Josephson-coupled rotors on the complete bipartite graph of 2 + 3 sites

Each site has an angle θᵢ of period 2π, with Lᵢ = −i∂/∂θᵢ and θᵢⱼ = θᵢ − θⱼ. Enclose the lowest eigenvalue E₀ of
  (a) H = L₁² + L₂² + 2L₃² + L₄² + 2L₅² − 8 cos θ₁₃ − 20 cos θ₁₄ − 20 cos θ₁₅ − 20 cos θ₂₃ − 20 cos θ₂₄ − 8 cos θ₂₅
  (b) H = L₁² + L₂² + 2L₃² + 3L₄² + L₅² − 60 cos θ₁₃ − 40 cos θ₁₄ − 60 cos θ₁₅ − 60 cos θ₂₃ − 60 cos θ₂₄ − 60 cos θ₂₅
  (c) H = L₁² + L₂² + 2L₃² + 2L₄² + 2L₅² − 16 cos θ₁₃ − 16 cos θ₁₄ − 16 cos θ₁₅ − 16 cos θ₂₃ − 16 cos θ₂₄ − 16 cos θ₂₅

Bounds are rounded outwards (lower ones down, upper ones up). Percentages come from the rounded numbers as printed.

(a) For positive ψ, the least value of Hψ/ψ is a lower bound (Barta). Take ln ψ = (1/2) cos θ₁₃ + (3/2) cos θ₁₄ + (3/2) cos θ₁₅ + (3/2) cos θ₂₃ + (3/2) cos θ₂₄ + (1/2) cos θ₂₅. With aᵢⱼ for its coefficients and sᵢ = Σⱼ aᵢⱼ, Lᵢ²ψ/ψ = Σⱼ aᵢⱼ cos θᵢⱼ − (Σⱼ aᵢⱼ sin θᵢⱼ)², and by Cauchy–Schwarz the square is at most sᵢΣⱼ aᵢⱼ sin²θᵢⱼ. The sites have s = 7/2, 7/2, 2, 3, 2. For H = Σ CᵢLᵢ² − Σ Jᵢⱼ cos θᵢⱼ, a bond with cosine c then contributes at least −aᵢⱼ(Cᵢsᵢ + Cⱼsⱼ)(1 − c²) − [Jᵢⱼ − aᵢⱼ(Cᵢ + Cⱼ)]c:
  1–3, 2–5: −(15/4)(1 − c²) − (13/2)c ≥ −197/30, at c = 13/15
  1–4, 2–4: −(39/4)(1 − c²) − 17c ≥ −2677/156, at c = 34/39
  1–5, 2–3: −(45/4)(1 − c²) − (31/2)c ≥ −1493/90, at c = 31/45
Adding the minima, E₀ ≥ −80.6317.

For an upper bound, take cos¹⁰(θ₁₄/2) cos⁸(θ₁₅/2) cos⁸(θ₂₃/2) cos¹⁰(θ₂₄/2). These bonds form a tree, so their angles are independent. A power n has ⟨cos θ⟩ = n/(n + 1), and adds n²/(8n − 4) to ⟨L²⟩ at each end. A bond outside the tree has the product of these means along its path, as the sines average to 0. So ⟨H⟩ = 2·(25/19) + 3·(16/15) + 3·(16/15) + 2·(25/19) − 8·(10/11)·(10/11)·(8/9) − 20·(10/11) − 20·(8/9) − 20·(8/9) − 20·(10/11) − 8·(10/11)·(10/11)·(8/9) ≤ −72.0099.

Hence −80.6317 ≤ E₀ ≤ −72.0099, a gap of 36% of the trial energy's height above the classical minimum (96 − 72.0099 = 23.9901).

(b) Take ln ψ = 2 cos θ₁₃ + cos θ₁₄ + (5/2) cos θ₁₅ + 2 cos θ₂₃ + 2 cos θ₂₄ + (5/2) cos θ₂₅. The sites have s = 11/2, 13/2, 4, 3, 5. The bonds give
  1–3: −27(1 − c²) − 54c ≥ −54, at c = 1
  1–4: −(29/2)(1 − c²) − 36c ≥ −36, at c = 1
  1–5: −(105/4)(1 − c²) − 55c ≥ −55, at c = 1
  2–3: −29(1 − c²) − 54c ≥ −1570/29, at c = 27/29
  2–4: −31(1 − c²) − 52c ≥ −1637/31, at c = 26/31
  2–5: −(115/4)(1 − c²) − 55c ≥ −5065/92, at c = 22/23
Adding the minima, E₀ ≥ −306.9988.

For an upper bound, take cos¹⁸(θ₁₃/2) cos²⁰(θ₁₅/2) cos¹⁸(θ₂₃/2) cos¹²(θ₂₄/2). So ⟨H⟩ = 3·(81/35) + 2·(100/39) + 3·(81/35) + 4·(36/23) − 60·(18/19) − 40·(18/19)·(18/19)·(12/13) − 60·(20/21) − 60·(18/19) − 60·(12/13) − 60·(18/19)·(18/19)·(20/21) ≤ −285.3617.

Hence −306.9988 ≤ E₀ ≤ −285.3617, a gap of 40% of the trial energy's height above the classical minimum (340 − 285.3617 = 54.6383).

(c) Take ln ψ = cos θ₁₃ + cos θ₁₄ + cos θ₁₅ + cos θ₂₃ + cos θ₂₄ + cos θ₂₅. The sites have s = 3, 3, 2, 2, 2. The bonds give
  1–3, 1–4, 1–5, 2–3, 2–4, 2–5: −7(1 − c²) − 13c ≥ −365/28, at c = 13/14
Adding the minima, E₀ ≥ −1095/14 ≥ −78.2143.

For an upper bound, take cos¹⁰(θ₁₃/2) cos⁸(θ₁₄/2) cos⁸(θ₁₅/2) cos¹⁰(θ₂₃/2). So ⟨H⟩ = 3·(25/19) + 3·(16/15) + 3·(16/15) + 3·(25/19) − 16·(10/11) − 16·(8/9) − 16·(8/9) − 16·(10/11) − 16·(10/11)·(10/11)·(8/9) − 16·(10/11)·(10/11)·(8/9) ≤ −66.7484.

Hence −78.2143 ≤ E₀ ≤ −66.7484, a gap of 39% of the trial energy's height above the classical minimum (96 − 66.7484 = 29.2516).